An electron in a plane with charges 4 and −3 at a separation of 0.3: finding a lower bound with a short, complete proof

An electron moves in the xz plane around two fixed point charges on the z axis: A, of charge 4, at z = −0.15, and B, of charge −3, at z = 0.15. Its distances are a from A and b from B. E is the ground-state energy. In atomic units, without the constant Coulomb energy between A and B,
  H = −∇²/2 + V, with V = 3/b − 4/a.
A large variational calculation gives E ≈ −21.7254 (computed), and the continuum starts at 0. The task is to prove a lower bound without a basis set.

Use the elliptic coordinates λ = 10(a + b)/3 and μ = 10(a − b)/3, and let p = λ² − μ², so that λ ≥ 1, −1 ≤ μ ≤ 1 and V = 140μ/(3p) − 20λ/(3p). The lowest state is unique and has no nodes, so it is a function of λ and μ. With Δ = ∇²,
  |∇λ|² = 400(λ² − 1)/(9p), |∇μ|² = 400(1 − μ²)/(9p), ∇λ·∇μ = 0, Δλ = 400λ/(9p), Δμ = −400μ/(9p).

The local energy of φ = exp(−S) is
  W = Hφ/φ = V + ΔS/2 − |∇S|²/2.
For any state ψ of this form, integration by parts gives ⟨ψ|H − W|ψ⟩ = ∫|∇ψ − ψ∇φ/φ|²/2 ≥ 0, so E ≥ inf W (Barta's inequality). Here S must be finite inside the region. It may have cusps, but no kink across a line, which would add a delta function to W. To be checked by hand, the proof must be short, so allow at most 15 terms in the numerator of W minus a constant, as one fraction in λ and μ. Limits are for ε → 0⁺. Proved bounds are rounded outwards.

A beam search adds simple terms to S one at a time, within that limit, with constants sized from the variational calculation. At each step it keeps up to three forms of S, judged by their gap to the computed E and the length of the numerator, and in all it tries about 90. The steps below retrace the winning form, and show in hindsight that all but the last fall short of the final bound. Each new term is compared with others that are picked afterwards, from those that do clearly worse, or from the best few of those that are too long for the search.

Start with S = αλ + βμ, for which
  W = −200α²(λ² − 1)/(9p) − 200β²(1 − μ²)/(9p) + 20(10α − 3)λ/(9p) + 20(21 − 10β)μ/(9p).
A search over simple configurations finds a few that bound inf W from above.
  At λ = 1 + ε, μ = −1 (at A), εW tends to C₁ = 100α/9 + 100β/9 − 80/3, which must not be negative.
  At λ = 1, μ = −0.5 (between A and B, 0.075 from A), W is W₁ = −200β²/9 + 800α/27 + 400β/27 − 40.
  At λ = 1/ε + 1, μ = −1 (far away, on the axis, on the side of A), W tends to W₂ = −200α²/9.
So inf W ≤ W₁/3 + 2W₂/3 + 3C₁/2 = −400α²/27 − 200β²/27 + 2150α/81 + 1750β/81 − 160/3 = −33295/1296 − 25(48α − 43)²/3888 − 25(24β − 35)²/1944. Whatever the coefficients, that is at most −25.6.

Some candidates for a term γf, with all the coefficients optimized (computed):
  f | terms in the numerator | best γ | inf W
  μ²/(0.5 + μ²) | 21 | −0.054 | −26.8
  ln(2 + λ + μ) | 15 | 0.31 | −23.9
  ln(1 + λ − μ) | 15 | 0.49 | −23.9
  ln(λ) | 7 | 0.15 | −23.6
  λ² | 7 | no gain (meaning under about 1% of what is left to gain)
  λμ | 7 | no gain
  λμ² | 11 | 0.048 | −26.9
Another candidate within the limit, ln(2 + λ), does better at this step. But the winning form has f = ln(λ), for which Δf = 400/(9λ²p), so that S = αλ + βμ + γ ln(λ) and
  W = −200γ(λ² − 1)/(9λ²p) + 200γ/(9p) − 200β²(1 − μ²)/(9p) + 20(10α − 3)λ/(9p) + 20(21 − 10β)μ/(9p) − 200(γ/λ + α)²(λ² − 1)/(9p).
A search over simple configurations finds a few that bound inf W from above.
  At λ = 1 + ε, μ = −1 (at A), εW tends to C₁ = 100α/9 + 100β/9 + 100γ/9 − 80/3, which must not be negative.
  At λ = 1.25, μ = −0.75 (0.075 from A), W is W₁ = −25α²/2 − 20αγ − 175β²/18 − 8γ² + 250α/9 + 50β/3 + 128γ/9 − 130/3.
  At λ = 1/ε + 1, μ = 1 (far away, on the axis, on the side of B), W tends to W₂ = −200α²/9.
So inf W ≤ 5W₁/6 + W₂/6 + 3C₁/5 = −1525α²/108 − 50αγ/3 − 875β²/108 − 20γ²/3 + 805α/27 + 185β/9 + 500γ/27 − 469/9, which is concave. Whatever the coefficients, that is at most −23.2.

Some candidates for a term δf, with all the coefficients optimized (computed):
  f | terms in the numerator | best δ | inf W
  ln(1.5 + μ) | 17 | −0.040 | −23.12
  μ/λ | 12 | −0.065 | −23.31
  μ² | 9 | 0.061 | −22.72
  λ² | 9 | no gain
The winning form has f = μ², for which Δf = 800(1 − 2μ²)/(9p), so that S = αλ + βμ + γ ln(λ) + δμ² and
  W = −200γ(λ² − 1)/(9λ²p) + 400δ(1 − μ²)/(9p) + 200γ/(9p) + 20(10α − 3)λ/(9p) + 20(21 − 10β)μ/(9p) − 400δμ²/(9p) − 200(γ/λ + α)²(λ² − 1)/(9p) − 200(1 − μ²)(β + 2δμ)²/(9p).
A search over simple configurations finds a few that bound inf W from above.
  At λ = 1/ε + 1, μ = 1/3 (far away, on the side of B), W tends to W₁ = −200α²/9.
  At λ = 1.25, μ = −1 (on the axis, 0.038 from A), W is W₂ = −200α²/9 − 320αγ/9 − 128γ²/9 + 4000α/81 + 3200β/81 + 2048γ/81 − 6400δ/81 − 880/9.
  At λ = 1, μ = −0.5 (between A and B, 0.075 from A), W is W₃ = −200β²/9 + 400βδ/9 − 200δ²/9 + 800α/27 + 400β/27 + 800γ/27 + 800δ/27 − 40.
  At λ = 1.5, μ = −0.5 (0.15 from A), W is W₄ = −125α²/9 − 500αγ/27 − 25β²/3 + 50βδ/3 − 500γ²/81 − 25δ²/3 + 50α/3 + 50β/9 + 400γ/81 + 100δ/9 − 50/3.
So inf W ≤ W₁/8 + 873W₂/2176 + 623W₃/2176 + 3W₄/16 = −4375α²/306 − 10855αγ/612 − 2425β²/306 + 2425βδ/153 − 12601γ²/1836 − 2425δ²/306 + 115375α/3672 + 9700β/459 + 35899γ/1836 − 9700δ/459 − 14635/272, which is concave. Whatever the coefficients, that is at most −22.45.

Some candidates for a term ηf, with all the coefficients optimized (computed):
  f | terms in the numerator | best η | inf W
  1/λ | 11 | 0.096 | −22.20
  ln(3 + λ²) | 21 | 0.14 | −22.15
  λμ | 14 | no gain
  μ³ | 11 | 0.024 | −22.49
  μ⁴ | 12 | −0.0069 | −22.56
  μ⁶ | 15 | −0.0021 | −22.62
The winning form has f = 1/λ, for which Δf = 400(1/λ − 2/λ³)/(9p), so that S = αλ + βμ + γ ln(λ) + δμ² + η/λ and
  W = 400η(λ² − 1)/(9λ³p) − 200γ(λ² − 1)/(9λ²p) − 200η/(9λp) + 400δ(1 − μ²)/(9p) + 200γ/(9p) + 20(10α − 3)λ/(9p) + 20(21 − 10β)μ/(9p) − 400δμ²/(9p) − 200(λ² − 1)(−η/λ² + γ/λ + α)²/(9p) − 200(1 − μ²)(β + 2δμ)²/(9p).
A search over simple configurations finds a few that bound inf W from above.
  At λ = 1 + ε, μ = −1 (at A), εW tends to C₁ = 100α/9 + 100β/9 + 100γ/9 − 200δ/9 − 100η/9 − 80/3, which must not be negative.
  At λ = 1.25, μ = −1/3 (0.14 from A), W is W₁ = −1800α²/209 − 2880αγ/209 + 2304αη/209 − 25600β²/1881 + 102400βδ/5643 − 1152γ²/209 + 9216γη/1045 − 102400δ²/16929 − 18432η²/5225 + 4000α/209 + 3200β/627 + 2048γ/209 + 44800δ/1881 − 3584η/1045 − 3440/209.
  At λ = 1/ε + 1, μ = 0.5 (far away, on the side of B), W tends to W₂ = −200α²/9.
  At λ = 1.5, μ = −1 (on the axis, 0.075 from A), W is W₃ = −200α²/9 − 800αγ/27 + 1600αη/81 − 800γ²/81 + 3200γη/243 − 3200η²/729 + 80α/3 + 160β/9 + 640γ/81 − 320δ/9 + 320η/243 − 136/3.
  At λ = 1, μ = −2/3 (between A and B, 0.050 from A), W is W₄ = −200β²/9 + 1600βδ/27 − 3200δ²/81 + 40α + 80β/3 + 40γ + 80δ/9 − 40η − 68.
So inf W ≤ 29W₁/100 + 3W₂/50 + 47W₃/100 + 9W₄/50 + 7C₁/12 = −26852α²/1881 − 505672αγ/28215 + 5282224αη/423225 − 14948β²/1881 + 89888βδ/5643 − 2641112γ²/423225 + 55528288γη/6348375 − 150080δ²/16929 − 293877728η²/95225625 + 896251α/28215 + 595819β/28215 + 8564713γ/423225 − 119446δ/5643 − 89240087η/6348375 − 2533492/47025, which is concave. Whatever the coefficients, that is at most −22.11.

Some candidates for a term ζf, with all the coefficients optimized (computed):
  f | terms in the numerator | best ζ | inf W
  μ³ | 13 | 0.024 | −21.96
  μ⁴ | 14 | −0.0070 | −22.03
  μ⁵ | 16 | 0.0034 | −22.07
  λ² | 13 | no gain
The winning form has f = μ³, for which Δf = 400(2μ − 3μ³)/(3p), so that S = αλ + βμ + γ ln(λ) + δμ² + η/λ + ζμ³.
The optimum has α ≈ 0.994, β ≈ 1.44, γ ≈ 0.243, δ ≈ 0.128, η ≈ 0.0956 and ζ ≈ 0.0244. To leave room to round the coefficients, aim for E ≥ −22. No short proof of that is found, so settle for E ≥ −22.05. The best bound proved along the way is E ≥ −22, with S = 497λ/500 + 289μ/200 + 61 ln(λ)/250 + 13μ²/100 + 12/(125λ) + μ³/40, but its proof is not short enough to check by hand.

Round the coefficients to fractions one at a time, optimizing the rest again. Repeat with larger denominators, and keep the shortest proof found. With S = 0.995λ + 1.445μ + 0.25 ln(λ) + 0.13μ² + 0.1/λ + 0.025μ³,
  p(V + 22.05) = 441λ²/20 − 20λ/3 + 140μ/3 − 441μ²/20
  pΔS/2 = −40/(9λ³) + 50/(9λ²) + 20/(9λ) + 199λ/9 + 52/9 − 259μ/9 − 104μ²/9 − 5μ³
  p|∇S|²/2 = 200(λ² − 1)(−1/(10λ²) + 1/(4λ) + 199/200)²/9 + 200(1 − μ²)(289/200 + 13μ/50 + 3μ²/40)²/9
The variables separate, as p(W + 22.05) = F + G with
  F = 2/(9λ⁴) − 50/(9λ³) + 23/(10λ²) + 259/(18λ) + 45061/1800 + 79λ/18 + 89λ²/1800
  G = 52/9 + 161μ/9 − 6049μ²/180 − 5μ³ − 200(1 − μ²)(289/200 + 13μ/50 + 3μ²/40)²/9
Numerically, F is lowest near λ = 1.52, at 40.741, and G near μ = −0.94, at −40.730. As p > 0, it is enough to prove F ≥ 40.735 and G ≥ −40.735.
Clearing the denominators of F,
  N = 1800λ⁴(F − 40.735) = 400 − 10000λ + 4140λ² + 25900λ³ − 28262λ⁴ + 7900λ⁵ + 89λ⁶
Put λ = 1 + w, with w ≥ 0. Then
  N = 167 + 2966w − 7397w² − 6368w³ + 12573w⁴ + 8434w⁵ + 89w⁶
Rounding each coefficient down gives N ≥ Q, where
  Q = 167 + 2960w − 7400w² − 6370w³ + 12500w⁴ + 8430w⁵ + 89w⁶
    Its terms come closest to cancelling near w = 0.52, so try simple squares, including some that are small there, and choose among them by linear programming:
    = (1 − 2w)²(334 + 5681w + 6588w² + 338w³)/2 + 1575w(1 − 3w²)²/2 + 1333w⁵/2 + 89w⁶
Clearing the denominators of G,
  M = 1800(40.735 + G) = 202 + 2144μ + 11657μ² + 19496μ³ + 11149μ⁴ + 1560μ⁵ + 225μ⁶
Put μ = 2v − 1, with 0 ≤ v ≤ 1. Then
  M = 33 − 1656v + 31352v² − 112000v³ + 107584v⁴ + 6720v⁵ + 14400v⁶
Rounding each coefficient down gives M ≥ R, where
  R = 33 − 1660v + 31300v² − 112000v³ + 107000v⁴ + 6720v⁵ + 14400v⁶
    Its terms come closest to cancelling near v = 0.45, so try simple squares, including some that are small there, and choose among them by linear programming:
    = 14(1 − 26v + 48v²)² + 2v²(3 − 7v)²(300 + 67v) + 2(3 − 79v + 168v²)² + 560v²(1 − 5v²)² + 1 + 16v + 34v² + 26v³ + 124v⁴ + 154v⁵ + 400v⁶
In the final forms, every term is a product of squares and of factors that are nonnegative in the allowed ranges, so W ≥ −22.05 everywhere, and E ≥ −22.05.